Order of two Bloch levels at Γ in a tetragonal lattice with space group P4₂2₁2

A particle in the infinite continuum has H = −∇² + V, with

V = −0.4 C₁ − 0.8 C₂ − 0.3 C₃
C₁ = cos x cos z + cos y cos z
C₂ = sin x sin y cos z
C₃ = cos x sin 2z − cos y sin 2z

The coordinates are the phases bᵢ·r of the cell's reciprocal basis, so ∇² = ∂x² + ∂y² + 0.75∂z², with energies in units of ħ²b₁²/2m. Reciprocal vectors G = (h, j, l) have integer entries, and |G|² = h² + j² + 0.75l².

At Bloch vector k = (0, 0, 0), sector A is even under (x, y, z) → (−y, −x, −z), and odd under (−x + π, y + π, −z + π). Sector B is even under (−x + π, y + π, −z + π), and odd under (−y + π, x + π, z + π). Bound their lowest levels, E_A and E_B, and Δ = E_B − E_A.

Bounds are rounded outwards (lower ones down, upper ones up). Percentages, and bounds on Δ for this V, come from the printed numbers.

Term by term V ≥ −(0.4×2 + 0.8×1 + 0.3×2) = −2.2, and subdividing the cell proves V ≥ v = −1.01.

Sector A has symmetrized waves of kinetic energy 0.75, 1, 1.75, …, of which eleven are needed.

function | kinetic energy t | mean square
f₁ = cos z | 0.75 | 1/2
f₂ = cos x + cos y | 1 | 1
f₃ = cos x sin z − cos y sin z | 1.75 | 1/2
f₄ = sin x sin y | 2 | 1/4
f₅ = cos x cos y cos z | 2.75 | 1/8
f₆ = cos x cos 2z + cos y cos 2z | 4 | 1/2
f₇ = cos 2x cos z + cos 2y cos z | 4.75 | 1/2
f₈ = sin x sin y cos 2z | 5 | 1/8
f₉ = sin 2x sin y cos z + sin x sin 2y cos z | 5.75 | 1/4
f₁₀ = cos 2x sin 2z − cos 2y sin 2z | 7 | 1/2
f₁₁ = cos x sin 3z − cos y sin 3z | 7.75 | 1/2

C₁f₁ = (1/2) f₂ + (1/2) f₆
C₂f₁ = (1/2) f₄ + (1/2) f₈
C₃f₁ = (1/2) f₃ + (1/2) f₁₁
Vf₁ = −0.2 f₂ − 0.15 f₃ − 0.4 f₄ − 0.2 f₆ − 0.4 f₈ − 0.15 f₁₁
C₁f₂ = f₁ + 2 f₅ + (1/2) f₇
C₂f₂ = (1/2) f₉
C₃f₂ = (1/2) f₁₀
Vf₂ = −0.4 f₁ − 0.8 f₅ − 0.2 f₇ − 0.4 f₉ − 0.15 f₁₀

So f₁ has energy θ = 0.75, and squared couplings (after normalization) w₂ = 0.2²×2 = 0.08, w₃ = 0.15² = 0.0225, w₄ = 0.4²/2 = 0.08, w₆ = 0.2² = 0.04, w₈ = 0.4²/4 = 0.04 and w₁₁ = 0.15² = 0.0225. Orthogonal to f₁ and f₂, H ≥ t + v ≥ 1.75 − 1.01 = 0.74. So E = 0.379 is a lower bound if the Schur complement of H − E on f₁ and f₂ is nonnegative. Each other function lowers that by at most the product of its couplings over t + v − E, which leaves 1/2 × [[a, b], [b, c]], with
a = 0.371 − 0.0225/0.361 − 0.08/0.611 − 0.04/2.611 − 0.04/3.611 − 0.0225/6.361 ≥ 0.1478
c = 1.242 − 0.16/1.361 − 0.04/3.361 − 0.08/4.361 − 0.0225/5.611 ≥ 1.0901
b = −0.4
As a > 0 and ac ≥ b², E_A ≥ 0.379. From above, f₁ + u f₂ has energy (0.75 − 0.8 u + 2 u²)/(1 + 2 u²), and u = 0.46 gives E_A ≤ 0.566.

Sector B starts at t = 0.75, 1.75, 2.75, …, of which 14 are needed.

function | t | mean square
g₁ = sin z | 0.75 | 1/2
g₂ = cos x cos z − cos y cos z | 1.75 | 1/2
g₃ = cos x cos y sin z | 2.75 | 1/8
g₄ = cos 2x − cos 2y | 4 | 1
g₅ = cos x sin 2z + cos y sin 2z | 4 | 1/2
g₆ = cos 2x sin z + cos 2y sin z | 4.75 | 1/2
g₇ = sin 2x sin y − sin x sin 2y | 5 | 1/2
g₈ = sin x sin y sin 2z | 5 | 1/8
g₉ = sin 3z | 6.75 | 1/2
g₁₀ = cos 2x cos 2z − cos 2y cos 2z | 7 | 1/2
g₁₁ = cos x cos 3z − cos y cos 3z | 7.75 | 1/2
g₁₂ = sin 2x sin y cos 2z − sin x sin 2y cos 2z | 8 | 1/4
g₁₃ = cos x cos y sin 3z | 8.75 | 1/8
g₁₄ = cos 2x sin 3z + cos 2y sin 3z | 10.75 | 1/2

C₁g₁ = (1/2) g₅
C₂g₁ = (1/2) g₈
C₃g₁ = (1/2) g₂ − (1/2) g₁₁
Vg₁ = −0.15 g₂ − 0.2 g₅ − 0.4 g₈ + 0.15 g₁₁
C₁g₂ = (1/4) g₄ + (1/4) g₁₀
C₂g₂ = (1/4) g₇ + (1/4) g₁₂
C₃g₂ = (1/2) g₁ − g₃ + (1/4) g₆ + (1/2) g₉ − g₁₃ + (1/4) g₁₄
Vg₂ = −0.15 g₁ + 0.3 g₃ − 0.1 g₄ − 0.075 g₆ − 0.2 g₇ − 0.15 g₉ − 0.1 g₁₀ − 0.2 g₁₂ + 0.3 g₁₃ − 0.075 g₁₄

Here θ = 0.75, and w₂ = 0.15² = 0.0225, w₅ = 0.2² = 0.04, w₈ = 0.4²/4 = 0.04 and w₁₁ = 0.15² = 0.0225. Keeping g₁ and g₂, with E = 0.694 below 2.75 − 1.01:
a = 0.056 − 0.04/2.296 − 0.04/3.296 − 0.0225/6.046 ≥ 0.0227
c = 1.056 − 0.0225/1.046 − 0.02/2.296 − 0.005625/3.046 − 0.04/3.296 − 0.0225/5.046 − 0.01/5.296 − 0.02/6.296 − 0.0225/7.046 − 0.005625/9.046 ≥ 0.9984
b = −0.15
As a > 0 and ac ≥ b², E_B ≥ 0.694. From above, g₁ + u g₂ has energy (0.75 − 0.3 u + 1.75 u²)/(1 + u²), and u = 0.15 gives E_B ≤ 0.728.

So far 0.128 ≤ Δ ≤ 0.349, which already puts A lower. Now let P project on a sector's n functions of least kinetic energy, listed above or not. Ritz's upper bound ignores the rest. Schur's lower bound keeps the couplings to them, but lowers V to −1.01 among them. Aronszajn's lowers W = V + 1.01 ≥ 0 to WP(PWP)⁻¹PW, and also bounds the second level, which Temple's inequality needs.

sector | n | Ritz (upper) | Schur | Aronszajn | Temple | (upper − best lower)/splitting | time
A | 1 | 0.75 | −0.12 | −0.04 | no bound | 360% | 6 ms
A | 3 | 0.56 | 0.41 | 0.43 | 0.13 | 59% | 5 ms
A | 7 | 0.497 | 0.480 | 0.481 | 0.382 | 7.3% | 5 ms
A | 17 | 0.48378 | 0.48353 | 0.48354 | 0.48058 | 0.11% | 6 ms
A | 38 | 0.4835695 | 0.4835618 | 0.4835619 | 0.4833772 | 0.0035% | 10 ms
A | 84 | 0.48356228 | 0.48356227 | 0.48356227 | 0.48356214 | 4.6×10⁻⁶% | 23 ms
B | 1 | 0.75 | 0.57 | 0.59 | −0.18 | 73% | 5 ms
B | 3 | 0.728 | 0.694 | 0.695 | 0.621 | 15% | 6 ms
B | 8 | 0.7064 | 0.7021 | 0.7021 | 0.6811 | 2.0% | 5 ms
B | 18 | 0.702809 | 0.702766 | 0.702766 | 0.702346 | 0.020% | 7 ms
B | 42 | 0.7027747 | 0.7027692 | 0.7027692 | 0.7026880 | 0.0025% | 10 ms
B | 93 | 0.70276955 | 0.70276954 | 0.70276954 | 0.70276951 | 4.6×10⁻⁶% | 23 ms

Hence 0.21920726 ≤ Δ ≤ 0.21920728, and A is lower. Among all the levels at this k (uncertified), E_A is band 2 and E_B is band 3.

First-order perturbation theory gives Δ = 0, missing the splitting. Second order gives 0.75 − 0.08/0.25 − 0.0225/1 − 0.08/1.25 − 0.04/3.25 − 0.04/4.25 − 0.0225/7 ≈ 0.318566 for A, which is provably too low, by about 75% of |Δ|. For B it gives 0.75 − 0.0225/1 − 0.04/3.25 − 0.04/4.25 − 0.0225/7 ≈ 0.702566, which is provably too low, by about 0.093% of |Δ|.

With λV in place of V, the two unrounded second-order sums predict Δ ≈ 0.384 λ².

λ | predicted | certified Δ
−1 | 0.384 | [0.219, 0.220]
0.25 | 0.0240 | [0.0222, 0.0223]
0.5 | 0.0960 | [0.0760, 0.0761]
1 | 0.384 | [0.219, 0.220]
2 | 1.54 | [0.532, 0.533]
4 | 6.14 | [1.10, 1.11]